A sum of squares for a Heisenberg magnet on an infinite decorated chain of three sites per cell

Site i has spin sᵢ and spin vector Sᵢ (ħ = 1). H is the sum of h over all shifts of the site numbers by multiples of 3. Enclose the ground-state energy per cell, e₀, for
  h = S₁·S₂ + S₁·S₅ + S₂·S₃ + S₂·S₆ + 3S₃·S₄, with all spins 1/2

Bounds are rounded outwards (lower ones down, upper ones up). Percentages come from the rounded numbers as printed.

The aim is to write the energy as a constant plus squares A†A, whose means cannot be negative. Write [i j] for 4Sᵢ·Sⱼ. For spins ½, [i j]² = 3 − 2[i j] and [i j][j k] + [j k][i j] = 2[i k]. H is unchanged by shifts. Average the ground state over them, and write ≃ between operators that then have equal means. Let K = 4h = [1 2] + [1 5] + [2 3] + [2 6] + 3[3 4], and take
  A₁ = 2 − 3[2 4] − 2[2 5]
    A₁² = 43 − 30[2 4] − 16[2 5] + 12[4 5] ≃ 43 − 30[2 4] − 16[2 5] + 12[1 2]
  A₂ = 2 + [2 3] − [2 5] − 2[3 5]
    A₂² = 22 + 6[2 3] − 10[2 5] − 18[3 5]
  A₃ = 7 + [2 6] + [5 6] + 2[6 7]
    A₃² = 67 + 12[2 6] + 12[5 6] + 20[6 7] + 2[2 5] + 4[2 7] + 4[5 7] ≃ 67 + 12[2 6] + 12[2 3] + 20[3 4] + 2[2 5] + 4[2 7] + 4[2 4]
  A₄ = 7 + 2[3 4] + [4 5] + [4 8]
    A₄² = 67 + 20[3 4] + 12[4 5] + 12[4 8] + 4[3 5] + 4[3 8] + 2[5 8] ≃ 67 + 20[3 4] + 12[1 2] + 12[1 5] + 4[3 5] + 4[3 8] + 2[2 5]
Let W = A₁² + 2A₂² + 9A₃² + 9A₄², and compare it with the energy term by term:
operator | coefficient in W | in 120K
[1 2] | 12 + 9·12 = 120 | 120
[1 5] | 9·12 = 108 | 120
[2 3] | 2·6 + 9·12 = 120 | 120
[2 6] | 9·12 = 108 | 120
[3 4] | 9·20 + 9·20 = 360 | 360
[2 4] | −30 + 9·4 = 6 | 0
[2 5] | −16 + 2·(−10) + 9·2 + 9·2 = 0 | 0
[3 5] | 2·(−18) + 9·4 = 0 | 0
[2 7] | 9·4 = 36 | 0
[3 8] | 9·4 = 36 | 0
1 | 43 + 2·22 + 9·67 + 9·67 = 1293 | 0
So 120K ≃ W − 1293 + 12[1 5] + 12[2 6] − 6[2 4] − 36[2 7] − 36[3 8]. As ⟨W⟩ ≥ 0 and each bracket is −3 or 1, 4e₀ ≥ (−1293 − 36 − 36 − 6 − 36 − 36)/120 = −12.025.

For an upper bound, take the state, repeated every six sites, with
  S₉ + S₁₄ (spin 1) and S₅ + S₁₀ (spin 1) coupled to spin 0, with scalar product −2
  the singlet S₆·S₇ = −3/4
In a group of sites at its largest spin p, Sᵢ acts as sᵢ/p times the group's spin, and an inner bond gives sᵢsⱼ. A bond between separate factors of the state gives ⟨Sᵢᶻ⟩⟨Sⱼᶻ⟩. Two cells give e₀ ≤ [3·(−1/2) − 1/2 − 1/2 + 3·(−3/4)]/2 = −19/8 = −2.375.

Hence −3.0063 ≤ e₀ ≤ −2.375, a gap of 27% of the trial energy's depth below the spectrum's mean (at 0). A ring of 12 sites gives −2.733 (uncertified).